The vertical singlet–triplet gap of methyl methacrylate, by partitioning

Methyl methacrylate, C₅H₈O₂, has the SMILES C=C(C)C(=O)OC, whose order numbers its heavy atoms. Its heavy atoms are held planar, with these (x, y, z) in Å and their images under x → −x: C1 (0, −1.45, 1.28), C2 (0, −0.14, 1.01), C3 (0, 0.93, 2.07), C4 (0, 0.37, −0.39), O5 (0, 1.56, −0.68), O6 (0, −0.61, −1.32), C7 (0, −0.16, −2.69), H on C1 (0, −2.19, 0.49), H on C1 (0, −1.81, 2.30), H on C3 (0.88, 1.58, 1.97), H on C3 (0, 0.49, 3.07), H on C7 (−0.89, 0.45, −2.89), H on C7 (0, −1.06, −3.29). π means odd in x. Ĥ is the Coulomb Hamiltonian of 8 of its 10 valence π electrons (46 electrons in all are frozen) in 8 orbitals: π₂² π₃² π₄² π₅² of Hartree–Fock (RHF) in cc-pVDZ, and the 4 virtual π combinations closest to the STO-3G space. Its rounded integrals define a finite-basis problem, not the continuum one. Energies are in mEh, with totals counted from E(RHF) = −343.743 Eh. The Fock levels are π₂ −575 (35% each on C3 and H), π₃ −534 (29% on H), π₄ −454 (44% on O6), π₅ −375 (45% on C1), π₆ 191 (34% on C1), π₇ 358, π₈ 623 (52% on H) and π₉ 654. Percentages are uncertified weights of orbitals on atoms (all H together) and, below, of vectors in excitations i → a of the RHF determinant (only the largest are listed). The active orbitals are then relaxed to minimize the mean energy of the two states below (CASSCF), and keep their names.

Bound G = E(triplet) − E(singlet) between the lowest states of each spin in these orbitals (labels in Cs), from growing sets of perturbatively selected configurations. Bounds are rounded outwards. Widths are taken from the printed bounds; other table entries, intermediate steps and diagnostics use unrounded values.

As an exception, the bounds on G come from the printed bounds on the two energies. The Ritz bound U is rounded up.

Each set starts from the heaviest configuration in its spin's lowest state, as found by an untimed diagonalization. The kept configurations give a Ritz bound U, with residual r. Replacing Ĥ's block among the others by anything smaller gives a lower bound, as a small Schur complement. Two choices are a flat floor q, and a scaled diagonal U + κ(D − U), with D each configuration's mean energy. The best q and κ are found from that whole block, and proved by Cholesky factorizations. For small r, the scaled bound is usually about U − e₂/κ, where e₂ = Σr²/(D − U) is the second-order correction.

The singlet (1764 ¹A′ states) starts from RHF's occupations. Its largest second-order terms are 7.24 (π₅² → π₆²), 3.66 (π₅² → π₆ π₇) and 3.23 (π₄² → π₆ π₇). With a residual norm of 245.46 and q = 282, the flat bound is 142.27 − √(139.73² + 245.46²) ≈ −140.2.
kept | ms | U | ‖r‖ | q | flat bound | e₂ | κ | scaled bound | state that limits κ
1 | 1400 | 2.6 | 245 | 282 | −140.2 | 47.4 | 0.41 | −93.3 | 25% π₄ π₅ → π₆²
6 | 1500 | −24.0 | 213 | 294 | −132.7 | 30.2 | 0.45 | −86.2 | 27% π₄ π₅ → π₆²
28 | 1400 | −45.4 | 146 | 302 | −104.6 | 12.5 | 0.60 | −66.8 | 9.6% π₂ π₄ π₅ → π₆ π₇ π₉
107 | 1400 | −57.7 | 60.1 | 756 | −62.5 | 1.47 | 0.61 | −60.3 | 11% π₂ π₄ π₅ → π₆ π₇ π₉
312 | 1500 | −59.11 | 26.8 | 889 | −59.92 | 0.243 | 0.65 | −59.50 | 13% π₂ π₄ π₅ → π₆ π₇ π₉
794 | 2800 | −59.362 | 8.58 | 1257 | −59.422 | 0.0214 | 0.75 | −59.393 | 8.8% π₂ π₃ π₅ → π₆ π₈ π₉
With 312 kept, the scaled bound is 0.12 under the uncertified −59.385, and the flat one 0.54. Plain U − e₂ is no bound: with 1 kept it gives −44.8, above that −59.385.

The triplet (2352 ³A′ states) starts from π₅ → π₆. Its largest second-order terms are 94.2 (π₅ → π₇), 3.89 (π₂ → π₆) and 3.31 (π₄ π₅ → π₆ π₇). With a residual norm of 263.70 and q = 219, the flat bound is 215.92 − √(3.08² + 263.70²) ≈ −47.8.
kept | ms | U | ‖r‖ | q | flat bound | e₂ | κ | scaled bound | state that limits κ
1 | 3900 | 212.9 | 264 | 219 | −47.8 | 144 | 0.03 | −37.3 | 65% π₄ → π₆
8 | 3700 | 133.9 | 221 | 375 | 1.2 | 38.0 | 0.48 | 63.3 | 31% π₃ → π₆
33 | 4000 | 105.1 | 148 | 396 | 37.9 | 13.3 | 0.55 | 80.6 | 26% π₄ → π₇
136 | 3400 | 93.7 | 83.1 | 738 | 82.1 | 3.40 | 0.61 | 87.8 | 15% π₂ π₄ → π₆ π₉
399 | 3300 | 90.45 | 37.2 | 826 | 88.43 | 0.536 | 0.64 | 89.58 | 15% π₂ π₄ → π₆ π₉
1058 | 6200 | 89.902 | 11.4 | 860 | 89.723 | 0.0423 | 0.74 | 89.842 | 6.7% π₂ π₃ π₅² → π₆ π₇ π₈ π₉
With 399 kept, the scaled bound is 0.28 under the uncertified 89.857, and the flat one 1.4. Plain U − e₂ is no bound: with 8 kept it gives 95.9, above that 89.857. Ignoring the signs outside the kept 399, as Gershgorin's discs do, would cut κ from 0.64 to −0.04.

Row by row, with the better lower bound, G lies in [−39.9, 306.2], [87.3, 220.1], [126.0, 171.9], [145.5, 154.0], [148.69, 149.95] and [149.204, 149.295]. The last is [4.0600, 4.0626] eV, with a width of 0.061% of the uncertified |G| = 149.2 mEh. In this space the singlet is lower, as row 2 is the first to show.

Varying C1–C2 (moving its two sides rigidly), with new orbitals and about 45% kept:
C1–C2 | singlet | energy | triplet | energy | G
1.20 Å | ¹A′, 94% RHF's occupations | [−27.337, −27.312] | ³A′, 66% π₅ → π₆ | [175.316, 175.392] | [202.628, 202.729]
1.34 Å | ¹A′, 92% RHF's occupations | [−59.393, −59.362] | ³A′, 75% π₅ → π₆ | [89.842, 89.902] | [149.204, 149.295]
1.50 Å | ¹A′, 89% RHF's occupations | [−39.963, −39.929] | ³A′, 84% π₅ → π₆ | [60.509, 60.563] | [100.438, 100.526]
1.60 Å | ¹A′, 87% RHF's occupations | [−14.252, −14.215] | ³A′, 88% π₅ → π₆ | [63.130, 63.179] | [77.345, 77.431]

So G falls at each step from 1.20 Å to 1.60 Å.